Ising model on the lattice of A15 chains, with J₁, J₂, J₃, J₄′ and J₅

The infinite lattice of A15 chains has sites (0,2,−1), (2,−1,0), (2,1,0), (0,2,1), (−1,0,2), (1,0,2), repeated with periods (4,0,0), (0,4,0) and (0,0,4), with metric R² = x² + y² + z². Each site has a spin σ = ±1, and H = Σ J σᵢσⱼ, counting each pair once, with couplings labelled by symmetry class.

class | R² | example | pairs per site
1 | 4 | (2,−1,0) to (2,1,0) | 1
2 | 6 | (2,1,0) to (0,2,1) | 4
3 | 14 | (−2,1,0) to (1,0,2) | 8
4′ | 16 | (2,−3,0) to (2,1,0), a site at its midpoint | 1
5 | 20 | (−2,−1,0) to (2,1,0) | 2

Bound the ground-state energy per site, E₀, for (J₁, J₂, J₃, J₄′, J₅) = (20, −22, 17, 20, −2), (5, 2, −3, 5, 4), (10, 2, 4, −1, 1) and (3, −1, 1, 2, −3).

With spatial averages C = ⟨σᵢσⱼ⟩, the energy per site is E = J₁C₁ + 4J₂C₂ + 8J₃C₃ + J₄′C₄′ + 2J₅C₅. An inequality that holds in every state of a small cluster can be averaged over all the cluster's symmetry images. That makes it a linear constraint on these moments in any configuration, periodic or not. Below, a, b, c, … are the values on a cluster's sites, in order, and brackets give the classes of their pairs. Each step adds a constraint that the last optimum violates, and minimizes E again. The steps were picked from a wider search, with the final certificate known.

For (20, −22, 17, 20, −2), E = 20C₁ − 88C₂ + 136C₃ + 20C₄′ − 4C₅. Term by term, E ≥ −268 at the moments (C₁, C₂, C₃, C₄′, C₅) = (−1, 1, −1, −1, 1).
On the equilateral triangle a (0,2,−1), b (−2,−1,0), c (1,0,2) [all pairs in class 3], ⟨(a+b+c)²⟩ = 3 + 6C₃ ≥ 1, as the sum is odd, so L₁ = 1 + 3C₃ ≥ 0. It was −2 at the last optimum; now linear programming gives E ≥ −532/3 at (−1, 1, −1/3, −1, 1).
On the triangle a (−2,1,0), b (0,2,1), c (1,0,2) [ab, bc in class 2; ac in 3], (a−b+c)² ≥ 1 gives L₂ = 1 − 2C₂ + C₃ ≥ 0. It was −4/3; now E ≥ −356/3 at (−1, 1/3, −1/3, −1, 1).
On (2,−1,0), (2,1,0), (2,3,0) [ab, bc in 1; ac in 4′], (a+b+c)² ≥ 1 gives L₃ = 1 + 2C₁ + C₄′ ≥ 0. It was −2; now E ≥ −296/3 at (0, 1/3, −1/3, −1, 1).
On (−2,−1,0), (2,1,0), (1,0,2) [bc in 2; ac in 3; ab in 5], (a−b+c)² ≥ 1 gives L₄ = 1 − C₂ + C₃ − C₅ ≥ 0. It was −2/3; now E ≥ −96 at (0, 1/3, −1/3, −1, 1/3).
On a (0,2,−1), b (−2,−1,0), c (2,1,0), d (0,2,1), e (1,0,2) [ad in 1; ac, cd, ce, de in 2; ab, ae, bd, be in 3; bc in 5], ⟨(a+b−c+d+e)²⟩ = 5 + 2C₁ − 4C₂ + 8C₃ − 2C₅ ≥ 1, so L₅ = 2 + C₁ − 2C₂ + 4C₃ − C₅ ≥ 0. It was −1/3; now E ≥ −284/3 at (0, 1/3, −1/3, −1, 0).
On a (1,0,−2), b (−2,−1,0), c (−2,1,0), d (2,1,0), e (0,2,1), f (−1,0,2), g (1,0,2) [bc, fg in 1; ad, bf, ce, cf, de, dg, ef, eg in 2; ab, ac, ae, be, bg, cg, df in 3; ag, cd in a further class 4, with R² = 16; af, bd in 5], ⟨(a+b+c−d+e−f+g)²⟩ = 7 − 8C₂ + 14C₃ − 4C₅ ≥ 1, so L₆ = 3 − 4C₂ + 7C₃ − 2C₅ ≥ 0. It was −2/3; now E ≥ −280/3 at (0, 1/3, −1/3, −1, −1/3).
The certificate is E + 280/3 = (82/3)L₁ + 40L₂ + 10L₃ + 2L₆ + 10(1 + C₄′), in which no term is negative. From above, a search of periodic cells suggests σ = −1 only at (1,0,−2), (3,0,−2), (0,−2,−1), (2,−1,0), (2,1,0), (−2,3,0), (0,2,1), (4,2,1), (1,0,2), (3,0,2), (0,2,3), (2,1,4), with periods (4,4,4), (4,−4,4), (−4,4,4) (24-site cell). Per cell 12 of 24, 32 of 96, 128 of 192, 24 of 24 and 32 of 48 pairs are antiparallel, which matches the optimum, so E₀ = −280/3.
Relative to the ordering energy (a uniformly random configuration’s energy minus this one’s), 280/3, the gap went 187%, 90%, 27%, 5.7%, 2.9%, 1.4%, 0, and dropping one constraint reopens it to 23% (L₁), 32% (L₂), 19% (L₃) or 1.4% (L₆). For general couplings the multipliers are (2J₂ + 8J₃ + 5J₅)/3 on L₁, 2J₅ − 2J₂ on L₂, J₁/2 on L₃, −J₅ on L₆ and (2J₄′ − J₁)/2 on (1 + C₄′). Varying J₃ alone, the proof holds for J₃ ≥ 27/4.

For (5, 2, −3, 5, 4), E = 5C₁ + 8C₂ − 24C₃ + 5C₄′ + 8C₅. With L₁ to L₆, E ≥ −45 at (0, −1, 1, −1, −1).
On (−2,−1,0), (0,2,1), (1,0,2) [bc in 2; ab, ac in 3], (b+c−a)² ≥ 1 gives L₇ = 1 + C₂ − 2C₃ ≥ 0. It was −2; now E ≥ −29 at (0, 1, 1, −1, −1).
On the sites of L₄, (a+b−c)² ≥ 1 gives L₈ = 1 − C₂ − C₃ + C₅ ≥ 0. It was −2; now E ≥ −71/3 at (0, −1/3, 1/3, −1, −1).
The certificate is E + 71/3 = (5/2)L₃ + (32/3)L₇ + (8/3)L₈ + (5/2)(1 + C₄′) + (16/3)(1 + C₅). Take σ = −1 only at (1,0,−2), (3,0,−2), (0,2,−1), (−2,−1,0), (−2,1,0), (2,3,0), (2,5,0), (0,2,1), (4,2,1), (1,0,2), (3,0,2), (0,−2,3), with periods (4,4,4), (4,−4,4), (−4,4,4) (24-site cell). Per cell 12 of 24, 64 of 96, 64 of 192, 24 of 24 and 48 of 48 pairs are antiparallel, which matches the optimum, so E₀ = −71/3.
Relative to the ordering energy, 71/3, the gap went 90%, 23%, 0, and dropping one constraint reopens it to 21% (L₃), 90% (L₇) or 23% (L₈). The simpler choice of σ = −1 only at (3,0,−2), (0,2,−1), (2,−1,0), (0,2,1), (3,0,2), (2,1,4), with periods (4,0,0), (0,4,4), (0,4,−4) (12-site cell) has moments (−1/3, −1/3, 1/3, −1/3, −1), so the certificate's nonzero term is 1 + C₄′ = 2/3, and it lies (5/2)·(2/3) = 5/3 above the lower bound.

For (10, 2, 4, −1, 1), E = 10C₁ + 8C₂ + 32C₃ − C₄′ + 2C₅. With L₁ to L₈, E ≥ −95/3 at (−1, −1, −1/3, 1, −1).
On (2,−1,0), (2,1,0), (−1,0,2) [ab in 1; ac, bc in 3], (a+b+c)² ≥ 1 gives L₉ = 1 + C₁ + 2C₃ ≥ 0. It was −2/3; now E ≥ −25 at (−1/3, −1, −1/3, 1, −1).
On (2,1,0), (0,2,1), (1,0,2) [all pairs in class 2], (a+b+c)² ≥ 1 gives L₁₀ = 1 + 3C₂ ≥ 0. It was −2; now E ≥ −59/3 at (−1/3, −1/3, −1/3, 1, −1).
On the sites of L₄, (a+b+c)² ≥ 1 gives L₁₁ = 1 + C₂ + C₃ + C₅ ≥ 0. It was −2/3; now E ≥ −55/3 at (−1/3, −1/3, −1/3, 1, −1/3).
On a (0,−2,−1), b (0,2,−1), c (−2,−1,0), d (2,−1,0), e (−2,1,0), f (2,1,0), g (0,2,1), k (−1,0,2), l (1,0,2), add these lines, whose means follow the arrows:
  2(bg + ce + df + kl) → 8C₁
  2(eg + fg + gk + gl) + ac + ad + be + bf + ck + dl + ek + fl → 16C₂
  3(cl + dk + el + fk) + 2(ae + af + ak + al + bc + bd + bk + bl + cg + dg) → 32C₃
  2ag + cf + de → 4C₅
Over 2⁹ states the least sum is −12, so L₁₂ = 3 + 2C₁ + 4C₂ + 8C₃ + C₅ ≥ 0. It was −2; now E ≥ −43/3 at (−1/3, 0, −1/3, 1, 1/3).
On the sites of L₁₂, add:
  3(ce + df) + 2(bg + kl) → 10C₁
  2(eg + fg + gk + gl) + ac + ad + be + bf + ck + dl + ek + fl → 16C₂
  3(cl + dk + el + fk) + 2(ae + af + ak + al + bc + bd + bk + bl + cg + dg) → 32C₃
  2ag → 2C₅
Over 2⁹ states the least sum is −12, so L₁₃ = 6 + 5C₁ + 8C₂ + 16C₃ + C₅ ≥ 0. It was −2/3, but (−1/3, 1/6, −1/3, 1, −1/3) still reaches −43/3.
On a (0,2,−1), b (2,−1,0), c (2,1,0), d (2,3,0), e (0,2,1) [ae, bc, cd in 1; ac, ad, ce, de in 2; ab, be in 3; bd in 4′], ⟨(a+b−c−d+e)²⟩ = 5 + 2C₁ − 8C₂ + 4C₃ − 2C₄′ ≥ 1, so L₁₄ = 2 + C₁ − 4C₂ + 2C₃ − C₄′ ≥ 0. It was −2/3; now E ≥ −41/3 at (−1/3, 1/6, −1/3, 1/3, −1/3).
The certificate is E + 41/3 = (2/3)L₁ + 2L₉ + L₁₂ + L₁₃ + L₁₄. Take σ = −1 only at (0,2,−5), (3,0,−2), (2,−5,0), (2,1,0), (2,5,0), (2,7,0), (0,2,1), (0,6,1), (1,0,2), (3,0,2), (0,−2,3), (3,0,6), with periods (4,0,0), (0,4,4), (0,8,−8) (24-site cell). Per cell 16 of 24, 40 of 96, 128 of 192, 8 of 24 and 32 of 48 pairs are antiparallel, which matches the optimum, so E₀ = −41/3.
Relative to the ordering energy, 41/3, the gap went 132%, 83%, 44%, 34%, 4.9%, 4.9%, 0, and dropping one constraint reopens it to 0.75% (L₁), 1.6% (L₉), 2.1% (L₁₂), 4.9% (L₁₃) or 4.9% (L₁₄). As C₁ = −1/3 − (2/3)L₁ + L₉, any configuration within ε of E₀ has −1/3 − ε ≤ C₁ ≤ −1/3 + (1/2)ε.

For (3, −1, 1, 2, −3), E = 3C₁ − 4C₂ + 8C₃ + 2C₄′ − 6C₅. With L₁ to L₁₄, E ≥ −55/6 at (0, −7/24, −7/24, −1, 1).
On (2,−1,0), (2,3,0), (0,2,1) [bc in 2; ac in 3; ab in 4′], (a+b+c)² ≥ 1 gives L₁₅ = 1 + C₂ + C₃ + C₄′ ≥ 0. It was −7/12; now E ≥ −253/29 at (−7/29, −7/29, −7/29, −15/29, 1).
On a (2,−1,0), b (2,1,0), c (0,2,1), d (−1,0,2), e (3,0,2) [ab in 1; ae, bc, be, cd in 2; ac, ad, bd, ce in 3; de in 4′], ⟨(a+b+c+d+e)²⟩ = 5 + 2C₁ + 8C₂ + 8C₃ + 2C₄′ ≥ 1, so L₁₆ = 2 + C₁ + 4C₂ + 4C₃ + C₄′ ≥ 0. It was −20/29; now E ≥ −59/7 at (−1/7, −3/49, −11/49, −5/7, 41/49).
On a (0,2,−1), b (−2,−1,0), c (2,−1,0), d (−2,1,0), e (2,1,0), f (0,−2,1), g (0,2,1) [ag, bd, ce in 1; ad, ae, bf, cf, dg, eg in 2; ab, ac, bg, cg, df, ef in 3; bc, de, fg in 4; af, be, cd in 5], ⟨(2a+b+c−d−e−2f+g)²⟩ = 13 − 20C₂ + 20C₃ − 12C₅ ≥ 1, so L₁₇ = 3 − 5C₂ + 5C₃ − 3C₅ ≥ 0. It was −16/49, but (−1/7, −1/7, −1/7, −5/7, 1) still reaches −59/7.
On (2,−1,0), (−2,1,0), (2,3,0) [ac in 4′; ab in 5; bc in a further class 5′, with R² = 20], (a−b+c)² ≥ 1 gives 1 + C₄′ − C₅ − C₅′ ≥ 0. On a (−2,−1,0), b (2,−1,0), c (−2,1,0), d (2,1,0), e (1,0,2) [ac, bd in 1; be, de in 2; ae, ce in 3; ab, cd in 4; ad, bc in 5], ⟨(a−b+c−d+e)²⟩ = 5 + 4C₁ − 4C₂ + 4C₃ − 4C₅ − 4C₄ ≥ 1, so 1 + C₁ − C₂ + C₃ − C₅ − C₄ ≥ 0. On a (−2,1,0), b (2,1,0), c (−2,3,0), d (2,3,0), e (0,2,3) [ac, bd in 1; ae, be, ce, de in 3; ab, cd in 4; ad, bc in 5′], ⟨(a+b+c+d+e)²⟩ = 5 + 4C₁ + 8C₃ + 4C₄ + 4C₅′ ≥ 1, so 1 + C₁ + 2C₃ + C₄ + C₅′ ≥ 0. Adding these three cancels C₄ and C₅′ and leaves L₁₈ = 3 + 2C₁ − C₂ + 3C₃ + C₄′ − 2C₅ ≥ 0. It was −2/7; now E ≥ −8 at (0, 0, 0, −1, 1).
The certificate is E + 8 = (1/2)L₁₅ + (3/5)L₁₇ + (3/2)L₁₈ + (6/5)(1 − C₅). Take σ = −1 only at (−1,0,−2), (1,0,−2), (0,−2,−1), (0,2,−1), (−2,−1,0), (2,−1,0), (−2,1,0), (2,1,0), (0,−2,1), (0,2,1), (−1,0,2), (1,0,2), with periods (4,4,4), (4,−4,4), (−4,4,4) (24-site cell). Per cell 12 of 24, 48 of 96, 96 of 192, 24 of 24 and 0 of 48 pairs are antiparallel, which matches the optimum, so E₀ = −8.
Relative to the ordering energy, 8, the gap went 15%, 9.1%, 5.4%, 5.4%, 0, and dropping one constraint reopens it to 1.8% (L₁₅) or 5.4% (L₁₈). Dropping just L₁₇ costs nothing. For general couplings the multipliers are J₄′ − 2J₂ − 4J₃ on L₃, (2J₄′ − J₁)/2 on L₁₅, (2J₄′ − J₁ − 6J₂ − 4J₃)/5 on L₁₇, (J₁ + 4J₂ + 8J₃ − 2J₄′)/2 on L₁₈ and (4J₄′ − 2J₁ − 2J₂ − 28J₃ − 10J₅)/5 on (1 − C₅). Varying J₂ alone, the proof holds for −7/4 ≤ J₂ ≤ −1.

The searches whose results were kept took 0.4 s, with candidate clusters and inequalities already listed.